The monomer–dimer gas on a two-dimensional net with coordination 5 and 6

The infinite net has sites A, B and C in each cell (r₁,r₂). The bonds are A–A(0,1), A–B(−1,−1), A–B(−1,1), A–C, A–C(0,−1), B–C, B–C(0,−1), B–C(0,1) and their translates, where a bare letter means cell 0. Dimers cover bonds, no two sharing a site, with activity z = 1/2. Bound the pressure p = lim (ln Z)/N per site.

Bounds are rounded outwards (lower ones down, upper ones up). Gaps and percentages come from the printed numbers.

By Heilmann–Lieb the matching polynomial's roots are real, with squares x ≤ 4(6 − 1) = 20. So p is the mean of g(x) = ½ ln(1 + (1/2)x), whose derivatives alternate in sign. By Godsil, ⟨xᵏ⟩ counts closed walks of length 2k on the tree of self-avoiding paths.

From A, the paths of 1, 2, … steps number 6, 26, 106, 446, 1812, and the closed walks of 2, 4, … steps 6, 6² + 2×5 + 4×4 = 62, 6³ + 2×6×26 + 2×5² + 4×4² + 106 = 748, then 9738 and 132716.
From B, the paths of 1, 2, … steps number 5, 22, 98, 398, 1634, and the closed walks of 2, 4, … steps 5, 5² + 2×5 + 3×4 = 47, 5³ + 2×5×22 + 2×5² + 3×4² + 98 = 541, then 6873 and 92445.
From C, the paths of 1, 2, … steps number 5, 22, 96, 400, 1622, and the closed walks of 2, 4, … steps 5, 5² + 2×5 + 3×4 = 47, 5³ + 2×5×22 + 2×5² + 3×4² + 96 = 539, then 6817 and 91315.
With one ring of 3 bonds per cell, the mean first departs from that on the tree of all non-reversing paths at k = 3: 1834/3 − 6×1/3 = 1828/3.

For k = 0, 1, …, the moments mₖ = ⟨xᵏ⟩ begin 1, 16/3, 52, 1828/3, 23428/3, 105492, 1474868, 63369140/3. The means of (20 − x)xᵏ begin 44/3, 164/3, 1292/3, 13132/3, 152084/3, 634972.

A Gauss, Radau or Lobatto rule replaces the spectrum by a few weighted nodes with the same moments up to order K, fixing none, one or both ends of x's range as nodes. The others are the roots of a polynomial that is orthogonal under the weight which vanishes at those ends. The rule integrates a Hermite interpolant of g, whose remainder has one sign, so rules with a node at 0 give lower bounds and the others upper bounds.
K = 1: Lobatto gives (11/15) g(0) + (4/15) g(20), so p ≥ 0.319.
   Gauss gives g(16/3), so p ≤ 0.650.
K = 2: Radau gives (53/117) g(0) + (64/117) g(39/4), so p ≥ 0.484.
   Radau gives (484/537) g(41/11) + (53/537) g(20) ≈ 0.4741 + 0.1183, so p ≤ 0.593.
K = 3: Lobatto gives (624/1615) g(0) + 0.5724 g(323/41) + (307/7455) g(20) ≈ 0 + 0.457 + 0.049, so p ≥ 0.506.
   Gauss, from the roots of 53x² − 747x + 1228, gives 0.6665 g(1.900) + 0.3335 g(12.19) ≈ 0.223 + 0.327, so p ≤ 0.550.
K = 4: Radau, from the roots of 307x² − 5605x + 19574, gives 0.2884 g(0) + 0.48723 g(4.7045) + 0.2244 g(13.55) ≈ 0 + 0.2947 + 0.2301, so p ≥ 0.524.
   Radau, from the roots of 936x² − 11435x + 15137, gives 0.6020 g(1.511) + 0.3804 g(10.71) + 0.01755 g(20) ≈ 0.1694 + 0.3517 + 0.0210, so p ≤ 0.543.
K = 5: Lobatto, from the roots of 15137x² − 249226x + 751347, gives 0.2605 g(0) + 0.4649 g(3.974) + 0.26717 g(12.491) + 0.007436 g(20) ≈ 0 + 0.2544 + 0.2645 + 0.0089, so p ≥ 0.5278.
   Gauss, from the roots of 8467x³ − 189662x² + 1034237x − 812732, gives 0.4780 g(0.9416) + 0.359757 g(7.09979) + 0.16220 g(14.359) ≈ 0.09221 + 0.27253 + 0.17044, so p ≤ 0.5352.
K = 6: Radau, from the roots of 203183x³ − 5385640x² + 40050943x − 72698032, gives 0.2110 g(0) + 0.3929 g(2.689) + 0.2724 g(8.953) + 0.12368 g(14.865) ≈ 0 + 0.1674 + 0.2316 + 0.1318, so p ≥ 0.5308.
   Radau, from the roots of 1467901x³ − 30337490x² + 148226801x − 99764414, gives 0.44179 g(0.7985) + 0.35845 g(6.249) + 0.19666 g(13.62) + 0.0031015 g(20) ≈ 0.0742 + 0.2540 + 0.2021 + 0.0037, so p ≤ 0.5340.

Gaps are relative to the last row's midpoint, p ≈ 0.532, and some odd K are skipped.
K | p ≥ | p ≤ | gap/p
6 | 0.5308 | 0.5340 | 0.60%
7 | 0.5313 | 0.5328 | 0.28%
8 | 0.53188 | 0.53252 | 0.12%
10 | 0.53209 | 0.53223 | 0.026%
12 | 0.532135 | 0.532165 | 0.0056%
These rules and 12 exact moments took 3 s. The Mayer series begins 4/3 − 13/4 + 457/36 − 5857/96 ≈ −50.23, with growing terms. Over a range of z, K = 8 gives:
z | p ≥ | p ≤
1/8 | 0.224150 | 0.224153
1/4 | 0.357104 | 0.357162
1/2 | 0.53188 | 0.53252
1 | 0.7443 | 0.7482
2 | 0.986 | 1.001
5 | 1.336 | 1.381

The covered share of the sites is ρ = ⟨zx/(1 + zx)⟩. Its derivatives in x alternate too, and the rules without the top node are Padé approximants. These are the first few.
ρ ≤ 16z/(3 + 16z) ≤ 0.7273
ρ ≥ 64z/(12 + 117z) ≥ 0.4539
ρ ≤ (848z + 3684z²)/(159 + 2241z + 3684z²) ≤ 0.6113
ρ ≥ (4912z + 41788z²)/(921 + 16815z + 58722z²) ≥ 0.5374
ρ ≤ (135472z + 1713740z² + 2438196z³)/(25401 + 568986z + 3102711z² + 2438196z³) ≤ 0.5761
K = 12 gives 0.56336 ≤ ρ ≤ 0.56362. The Bethe approximation, which ignores rings, gives p ≈ 0.53231, and that lies 0.027% of p above the upper bound.